(s + d)⊗h pseudo-Jahn–Teller model with a state-dependent frequency: fifth level of a sector

A level |s⟩ (σz = −1) and five degenerate levels |i⟩ (σz = +1) are mixed by five degenerate vibrations aᵢ. Their number of quanta, N = Σaᵢ†aᵢ, has no cut-off, and in units of one quantum
H = N + 0.5σz + 0.25σzN + 1.5Σᵢ(|s⟩⟨i| + |i⟩⟨s|)(aᵢ + aᵢ†).
Enclose the fifth-lowest eigenvalue E among the states that H connects to |s⟩ with no quanta.

Bounds are rounded outwards (lower ones down, upper ones up). Gaps come from the printed numbers.

Rotations and reflections leave one state for each N: (Σaᵢ†²)ʲ on the starting state for N = 2j, and Σaᵢ†|i⟩⟨s| on that for N = 2j+1. Raising an |s⟩ state gives Σaᵢaᵢ† = N + 5 as the squared norm, and lowering it gives N. In this chain d(n) = ⟨n|H|n⟩ and β(n) = ⟨n−1|H|n⟩², counting sites from 0.
d(2j) = 2j − 0.5 − 0.25(2j) = 1.5j − 0.5, β(2j) = 2.25(2j).
d(2j+1) = (2j+1) + 0.5 + 0.25(2j+1) = 2.5j + 1.75, β(2j+1) = 2.25(2j+5).
Thus d = −0.5, 1.75, 1, 4.25, 2.5, 6.75, 4, 9.25, … and β = 0, 11.25, 4.5, 15.75, 9, 20.25, 13.5, 24.75, ….

For any weight q > 0, a link can lower the energy by at most qψ(n)² + (β/q)ψ(n−1)², by a completed square. So H ≥ diag R, with R(n) = d(n) − q(n) − β(n+1)/q(n+1) and q(0) = 0. For the tail, q(2j) = 0.3(2j) and q(2j+1) = 0.5(2j+5) give
R(2j) = 1.5j − 0.5 − 0.3(2j) − 4.5 = 0.9j − 5,
R(2j+1) = 2.5j + 1.75 − 0.5(2j+5) − 7.5 = 1.5j − 8.25.
Beyond site 20, R(n) ≥ R(22) = 4.9 ≥ x = 0.931, so there the pivots of H − x, eliminated inwards by p(n) = d(n) − x − β(n+1)/p(n+1), are at least q(n). From q(21) = 12.5, rounding down:
p(20): 13.569 − 56.25/12.5 → 9.069
p(19): 23.319 − 45/9.069 → 18.357
p(18): 12.069 − 51.75/18.357 → 9.249
p(17): 20.819 − 40.5/9.249 → 16.44
p(16): 10.569 − 47.25/16.44 → 7.694
p(15): 18.319 − 36/7.694 → 13.64
p(14): 9.069 − 42.75/13.64 → 5.934
p(13): 15.819 − 31.5/5.934 → 10.51
p(12): 7.569 − 38.25/10.51 → 3.929
p(11): 13.319 − 27/3.929 → 6.447
p(10): 6.069 − 33.75/6.447 → 0.834
p(9): 10.819 − 22.5/0.834 → −16.16
p(8): 4.569 + 29.25/16.16 → 6.379
p(7): 8.319 − 18/6.379 → 5.497
p(6): 3.069 − 24.75/5.497 → −1.434
p(5): 5.819 + 13.5/1.434 → 15.233
p(4): 1.569 − 20.25/15.233 → 0.239
p(3): 3.319 − 9/0.239 → −34.338
p(2): 0.069 + 15.75/34.338 → 0.527
p(1): 0.819 − 4.5/0.527 → −7.72
p(0): −1.431 + 11.25/7.72 → 0.026
With four negative pivots, Sylvester's law of inertia allows at most four levels below x, so E ≥ 0.931.

Cutting the chain after site 20 can only raise each level (Ritz). At x = 0.933, rounding up:
p(20): 13.567 → 13.567
p(19): 23.317 − 45/13.567 → 20.001
p(18): 12.067 − 51.75/20.001 → 9.48
p(17): 20.817 − 40.5/9.48 → 16.545
p(16): 10.567 − 47.25/16.545 → 7.712
p(15): 18.317 − 36/7.712 → 13.649
p(14): 9.067 − 42.75/13.649 → 5.935
p(13): 15.817 − 31.5/5.935 → 10.51
p(12): 7.567 − 38.25/10.51 → 3.928
p(11): 13.317 − 27/3.928 → 6.444
p(10): 6.067 − 33.75/6.444 → 0.83
p(9): 10.817 − 22.5/0.83 → −16.291
p(8): 4.567 + 29.25/16.291 → 6.363
p(7): 8.317 − 18/6.363 → 5.489
p(6): 3.067 − 24.75/5.489 → −1.442
p(5): 5.817 + 13.5/1.442 → 15.179
p(4): 1.567 − 20.25/15.179 → 0.233
p(3): 3.317 − 9/0.233 → −35.309
p(2): 0.067 + 15.75/35.309 → 0.514
p(1): 0.817 − 4.5/0.514 → −7.937
p(0): −1.433 + 11.25/7.937 → −0.015
Five are negative, so E < 0.933.

Likewise, with more digits and enough sites to converge, for levels 1 to 6:
level | uncoupled | lower | upper
1 | −0.5 | −3.8198 | −3.8197
2 | 1 | −2.6643 | −2.6642
3 | 1.75 | −1.4820 | −1.4819
4 | 2.5 | −0.2830 | −0.2829
5 | 4 | 0.9321 | 0.9322
6 | 4.25 | 2.1700 | 2.1701
Levels 1 and 2 stay at least 1.15 apart.

Levels 4 to 6 have the mean spacing D ≈ 1.23. Each row is a separate certificate, whose pivots keep more digits than the worked ones.
last site kept | lower (pivots) | upper (chain cut there) | gap/D | time
4 | −5.3 (tail) | 8.3 | 11 | 3 ms
7 | −2.25 (tail) | 4.37 | 5.4 | 4 ms
11 | 0.40 (tail) | 1.58 | 0.96 | 4 ms
15 | 0.878 | 0.968 | 0.073 | 4 ms
20 | 0.93207 | 0.93221 | 1.1e-4 | 5 ms
25 | 0.932148751 | 0.932148773 | 1.8e-8 | 5 ms
(tail): set by the least R further out.

The uncertified eigenvector's largest weights are 17% on site 12, 16% on site 4 and 12% on site 10, with ⟨N⟩ ≈ 8.36 and ⟨σz⟩ ≈ −0.466.